Temple's bound for Li₄HeH¹⁴⁺ as a piece of the diamond lattice

Nuclei 1–6, of charges 2, 3, 1, 3, 3, 3, are fixed at (0,2,1), (1,1,0), (1,3,2), (2,0,1), (3,1,2) and (4,2,1), in units of 1.2/√3. An electron in ℝ³, at distances r₁, …, r₆ from them, has H = −½Δ − 2/r₁ − 3/r₂ − 1/r₃ − 3/r₄ − 3/r₅ − 3/r₆ in atomic units. We enclose its ground energy E from a trial function's mean ⟨H⟩ and variance σ².

Bounds are rounded outwards (lower ones down, upper ones up), and gaps come from the printed numbers. Each basis's ⟨H⟩ and Eckart's numerator are rounded up, and ρ and Eckart's denominator down.

The point group is C₁, and no two sites are equivalent. The distances, which the sums use unrounded, are
site | to 1 | to 2 | to 3 | to 4 | to 5 | to 6 | others' charge/distance, summed | ⟨H⟩ in its 1s orbital
1 | 0 | 1.2 | 1.2 | 1.96 | 2.30 | 2.77 | 7.25 | −9.16
2 | 1.2 | 0 | 1.96 | 1.2 | 1.96 | 2.30 | 7.51 | −12.0
3 | 1.2 | 1.96 | 0 | 2.30 | 1.96 | 2.30 | 7.34 | −7.24
4 | 1.96 | 1.2 | 2.30 | 0 | 1.2 | 1.96 | 7.99 | −12.5
5 | 2.30 | 1.96 | 1.96 | 1.2 | 0 | 1.2 | 7.91 | −12.4
6 | 2.77 | 2.30 | 2.30 | 1.96 | 1.2 | 0 | 6.49 | −11.0

If ρ is at most the next level, then ⟨(H−E)(H−ρ)⟩ ≥ 0, so E ≥ ⟨H⟩ − σ²/(ρ − ⟨H⟩) once ⟨H⟩ < ρ. Birman–Schwinger with N Sturmian shells on each of the 6 sites and a bounded tail certifies these floors under the first three levels:
N | lowest | second | third | time
2 | −24.6 | −24.6 | −24.5 | 40 ms
4 | −15.5 | −15.2 | −14.9 | 80 ms
6 | −13.8 | −13.1 | −12.5 | 0.4 s
8 | −13.43 | −12.58 | −11.87 | 2.3 s
So take ρ = −12.6.

Now give each site Gaussians with exponents 0.15×2.5ʲ, j = 0–31 for s, 1–10 for p, 1–6 for d and 2–4 for f; the interval integrals take 35 s. Temple uses the Ritz vector, and Lehmann's bound is Temple's maximized over the basis, which grows in j or in angular momentum, whichever gives the smaller σ². The split is the percentage of σ² within 0.05 of a site, from 0.05 to 0.5, and beyond 0.5 (uncertified).
basis | size | ⟨H⟩ | σ² ≤ | split | Temple | Lehmann | its gap/(−E)
s, j≤3 | 24 | −12.49 | 18.9 | 37/51/12 | none | none | –
sp, j≤3 | 78 | −12.74 | 16.2 | 40/52/8 | −128.5 | −121.5 | 822%
sp, j≤6 | 150 | −13.20 | 14.2 | 87/12/1 | −36.9 | −32.8 | 148%
sp, j≤10 | 246 | −13.21 | 3.06 | 96/1/3 | −18.3 | −17.8 | 35%
sp, j≤15 | 276 | −13.219 | 0.423 | 73/6/21 | −13.91 | −13.89 | 5.1%
sp, j≤20 | 306 | −13.219 | 0.147 | 23/17/60 | −13.46 | −13.45 | 1.7%
spd, j≤20 | 486 | −13.2280 | 0.0424 | 74/8/18 | −13.296 | −13.294 | 0.50%
spd, j≤25 | 516 | −13.2280 | 0.0144 | 23/24/53 | −13.251 | −13.249 | 0.16%
spdf, j≤25 | 642 | −13.22844 | 0.00467 | 70/13/17 | −13.2359 | −13.2353 | 0.052%
spdf, j≤31 | 678 | −13.22844 | 0.00170 | 16/36/48 | −13.2312 | −13.2306 | 0.016%
In the last row Temple's bound is 0.00170/0.628 ≈ 0.0027 under ⟨H⟩, and beats the Sturmian floor −13.43.

Raising the top exponent from 1431 to 139698 divides σ² by 7.2 and lifts Temple's bound by 4.4, while the unrounded ⟨H⟩ moves by 8×10⁻⁵. A missing cusp costs variance in proportion to (charge × ψ)² at the site. The best ψ has |ψ| = 0.075 at {1}, |ψ| = 0.94 at {2}, |ψ| = 0.011 at {3}, |ψ| = 1.9 at {4}, |ψ| = 1.6 at {5} and |ψ| = 0.37 at {6}, which, counting every site, predicts shares of <1%, 12%, <1%, 50%, 36% and 2%; within 0.05 of the sites, the row sp, j≤10 has <1%, 12%, <1%, 51%, 35% and 2%.

Leaving out some of the 678 functions moves the two unrounded bounds as follows:
left out | ⟨H⟩ rises by | Lehmann falls by
j>10 | 7.7×10⁻⁵ | 4.2
exponents up to 0.375 | 1.9×10⁻⁶ | 5.4×10⁻⁵
p | 0.020 | 0.57
d | 0.0062 | 0.13
f | 0.00038 | 0.014
those on {1} | 0.00048 | 0.012
those on {2} | 0.059 | 0.13
those on {3} | 8.5×10⁻⁶ | 0.00032
those on {4} | 0.27 | 2.8
those on {5} | 0.16 | 0.39
those on {6} | 0.012 | 0.054

The second level's floor from N = 4, −15.2, is under E itself and can't serve as ρ. With ρ = −13.1 from N = 6, Temple's last gap would be 0.013 in place of 0.0027. Lehmann's method with two levels under ρ = −11.9 gives E ≥ −13.2295. Its floor for the second level, with the second Ritz value, puts that level in [−12.3019, −12.2989], which is [0.9265, 0.9306] above E. By Eckart's inequality, at most (⟨H⟩ − E)/(ρ − E) ≤ 0.0011/0.629 ≤ 0.0018 of the last Ritz vector's squared norm lies outside the true state. Altogether −13.2295 ≤ E ≤ −13.22844.